Bazley's bounds for two anyons with statistics parameter 2/5 in a trap, with inverse-quartic repulsion

Two anyons in a plane gain the phase exp(iπα), α = 2/5, on exchange, and their wavefunction vanishes at contact. They have H = ½(p₁² + p₂² + r₁² + r₂²) + V in oscillator units, with V = 5/r⁴ at distance r. E is the lowest level with relative angular momentum α and an unexcited centre of mass.

Bounds are rounded outwards (lower ones down, upper ones up). Gaps come from the printed numbers.

Write the state as f(r) times the free r^(2/5) exp(−r²/4). On f, H = 12/5 + K + V, and means ⟨…⟩ have the weight r^(9/5) exp(−r²/2). Here Krᵏ = k rᵏ − k(k + 4/5) rᵏ⁻², so Kr² = −28/5 + 2r². ⟨Krᵏ⟩ = 0 gives ⟨r²⟩ = 14/5, ⟨r⁴⟩ = 336/25, ⟨r⁶⟩ = 11424/125 and ⟨r⁸⟩ = 502656/625.

K has eigenfunctions f₀ = 1 and f₁ = 1 − (5/14)r², at 0 and 2, and ⟨f₁²⟩ = ⟨1 − (5/7)r² + (25/196)r⁴⟩ = 1 − 2 + 12/7 = 5/7. If P projects on the first n, Schwarz's inequality gives Bazley's V ≥ P(PV⁻¹P)⁻¹P. K plus this smaller operator is an n × n matrix with all other levels untouched, so its levels are lower bounds. V⁻¹ = r⁴/5 needs
⟨f₀|r⁴|f₀⟩ = ⟨r⁴⟩ = 336/25
⟨f₀|r⁴|f₁⟩ = ⟨r⁴ − (5/14)r⁶⟩ = 336/25 − 816/25 = −96/5
⟨f₁|r⁴|f₁⟩ = ⟨r⁴ − (5/7)r⁶ + (25/196)r⁸⟩ = 336/25 − 1632/25 + 17952/175 = 1776/35.
Normalized, V⁻¹ ≈ [[2.688, −4.544], [−4.544, 14.21]], which is inverted before rounding.
n = 1 gives the level 5/(336/25) ≈ 0.372 < 2, so E − 12/5 ≥ 0.372.
For n = 2, inverting and adding K gives [[0.810, 0.259], [0.259, 2.153]], with lowest eigenvalue 1.4815 − √(0.6715² + 0.259²) ≈ 0.762 < 4, so E − 12/5 ≥ 0.761.

Against the weight's r^(9/5), ⟨r⁻⁴⟩ diverges, so first-order theory gives no upper bound. Here are the bounds on E − 12/5, with gaps relative to V's shift of this level, about 1.15.
n | lower | below the final upper bound
1 | 0.372 | 67%
2 | 0.761 | 34%
4 | 1.084 | 5.6%
8 | 1.1430 | 0.44%
16 | 1.1446 | 0.30%
32 | 1.14707 | 0.085%
The last step divides the gap by 0.30/0.085 ≈ 3.5. Inner projections and Rayleigh–Ritz on 24 powers of r, odd ones included and the trial ones starting at r (0.23 s), give 1.1480426 ≤ E − 12/5 ≤ 1.1480439. Altogether 3.5480426 ≤ E ≤ 3.5480439.